A ground-state bootstrap for a spin-½ chain with XIZ, YY, X and Z terms

Each site n ∈ ℤ has a spin ½, with Pauli matrices Xₙ, Yₙ, Zₙ, and

H = Σₙ [−XₙZₙ₊₂ − YₙYₙ₊₁ + 2 Xₙ − Zₙ].

Without a trial state, bound ⟨YₙYₙ₊₁⟩ and the energy per site, e, in every translation-invariant ground state.

Bounds are rounded outwards (lower ones down, upper ones up). Widths and percentages come from the printed bounds.

A ground state is stationary and no local operator A can lower its energy, so ⟨[H, A]⟩ = 0 and ⟨A†[H, A]⟩ ≥ 0. Here

[H, Xₙ] = 2i(−Yₙ + Yₙ₋₁Zₙ + ZₙYₙ₊₁ − Xₙ₋₂Yₙ),
[H, Yₙ] = 2i(Xₙ + 2Zₙ + Xₙ₋₂Xₙ − ZₙZₙ₊₂),
[H, Zₙ] = 2i(−2Yₙ − Yₙ₋₁Xₙ − XₙYₙ₊₁ + YₙZₙ₊₂).

A semidefinite program over locally translation-invariant density matrices on four spins gives only ⟨YₙYₙ₊₁⟩ ≥ −1. Each line adds one equation, or the real part of one inequality, rescaled and with its strings translated to the origin. It was picked for its gain and brevity, from up to 12 violated ones tried at that step. Its value at the previous optimum and the program's new bound follow.
- A = 2X₁ − iZ₁Y₂: ⟨4X₁ − 5Z₁ − 10Y₁Y₂ − 7X₁Z₃ + 4Y₁Y₃⟩ ≤ −4 (was 14.00), and now ⟨YₙYₙ₊₁⟩ ≥ −0.314.
- A = Y₁ − iZ₁: ⟨4X₁ − 3Z₁ − 2Y₁Y₂ − 3X₁Z₃⟩ ≤ −4 (was −2.20), and now ⟨YₙYₙ₊₁⟩ ≥ −0.001.
- A = Z₁Y₂: ⟨X₁ + 2Y₁Y₂ − Z₁X₂ − 2Z₁Z₂ − X₁Z₂X₃ + Y₁X₂Y₃ − Y₁Y₂Z₃ + Z₁Z₂Z₄⟩ = 0 (was −1.00), and now ⟨YₙYₙ₊₁⟩ ≥ 0.112.
- A = Z₁Y₂X₃: ⟨X₁X₃ − Z₁Z₃ + 2Y₁Y₂X₃ − Z₁X₂X₃ + Z₁Y₂Y₃ − 2Z₁Z₂X₃ − X₁Z₂X₃X₄ + Y₁X₂Y₃X₄ − Z₁Y₂Z₃Y₄ + Z₁Z₂X₃Z₄⟩ = 0 (was −0.29), and now ⟨YₙYₙ₊₁⟩ ≥ 0.122.

Starting afresh from ⟨YₙYₙ₊₁⟩ ≤ 1:
- A = 2Y₁ − iZ₁: ⟨10X₁ − 8Z₁ − 2Y₁Y₂ − 9X₁Z₃⟩ ≤ −8 (was −2.00), and now ⟨YₙYₙ₊₁⟩ ≤ 0.823.
- A = Z₁Y₂: ⟨X₁ + 2Y₁Y₂ − Z₁X₂ − 2Z₁Z₂ − X₁Z₂X₃ + Y₁X₂Y₃ − Y₁Y₂Z₃ + Z₁Z₂Z₄⟩ = 0 (was 0.93), and now ⟨YₙYₙ₊₁⟩ ≤ 0.738.
- A = Y₁ + 2Y₂ − 2iZ₂: ⟨20X₁ − 13Z₁ + 2X₁Z₂ − 4Y₁Y₂ + 4Z₁Z₂ − 14X₁Z₃ + 2Y₁X₂Y₃ − 2Z₁Z₂Z₃ − 2Y₁Y₂Z₄ + 2X₁X₃Z₄⟩ ≤ −16 (was −14.44), and now ⟨YₙYₙ₊₁⟩ ≤ 0.699.
- A = Y₁X₂: ⟨Z₁ + X₁X₂ − Y₁Y₂ + 2Z₁X₂ − X₁Y₂Y₃ + Y₁Z₂Y₃ − Z₁X₂Z₃ + X₁X₃X₄⟩ = 0 (was 0.39), and now ⟨YₙYₙ₊₁⟩ ≤ 0.687.

Starting afresh from e ≤ 2.837:
- A = Y₁Y₂ − 2iZ₁Y₂: ⟨10X₁ − 5Z₁ + 4X₁X₂ − 2X₁Z₂ − 4Y₁Y₂ − 8X₁Z₃ − 2X₁X₂Z₃ − 2X₁X₂Z₄⟩ ≤ −4 (was 20.61), and now e ≤ 0.291.
- A = 2Y₁ − 2iZ₁ + iZ₁X₂: ⟨10X₁ − 13Z₁ − 8X₁X₂ + 4X₁Z₂ − 10Y₁Y₂ − 14X₁Z₃ + 4X₁X₂Z₃ + 4Y₁Y₂X₃⟩ ≤ −16 (was 6.44), and now e ≤ −0.641.
- A = 2Y₁ − 2iZ₁ − iZ₁X₂: ⟨26X₁ − 13Z₁ + 8X₁X₂ − 4X₁Z₂ − 10Y₁Y₂ − 14X₁Z₃ − 4X₁X₂Z₃ − 4Y₁Y₂X₃⟩ ≤ −16 (was −6.11), and now e ≤ −1.180.

The state may be averaged over complex conjugation and over the Pauli strings that commute with H, which settles many equations. With the remaining ones that fit the window (for single strings A within it), and the inequalities of all A on k adjacent spins, the bounds are as follows. Widths are those of e, relative to the estimate |e| ≈ 2.13726 from the trial state below.

spins | k | equations | ⟨YₙYₙ₊₁⟩ | e | width / |e| | time
3 | 1 | 1 | −0.001 to 0.825 | −2.213 to −1.730 | 23% | 0.06 s
4 | 2 | 6 | 0.183 to 0.510 | −2.162 to −1.964 | 9.3% | 0.1 s
5 | 3 | 28 | 0.265 to 0.328 | −2.1462 to −2.115 | 1.5% | 2 s
6 | 3 | 121 | 0.272 to 0.297 | −2.140 to −2.125 | 0.70% | 34 s

A matrix-product state of bond dimension 32 has ⟨YₙYₙ₊₁⟩ = 0.2784 and proves e ≤ −2.13726. On five spins:

conditions | ⟨YₙYₙ₊₁⟩
equations only | −0.670 to 0.633
equations, k = 1 | 0.177 to 0.525
equations, k = 2 | 0.228 to 0.415
equations, k = 3 | 0.265 to 0.328
e ≤ −2.13726 only | 0.228 to 0.391
equations, k = 3, e ≤ −2.13726 | 0.274 to 0.318

The interval from commutators, of width 0.063, is 2.6 times narrower than the one from the trial energy, of width 0.163. On five spins positivity alone gives e ≥ −2.1462, and commutators add nothing to these digits. Without a trial state, the best bounds are 0.272 ≤ ⟨YₙYₙ₊₁⟩ ≤ 0.297 and −2.140 ≤ e ≤ −2.125. They come from the first table's row for six spins. The programs' certificates are not printed.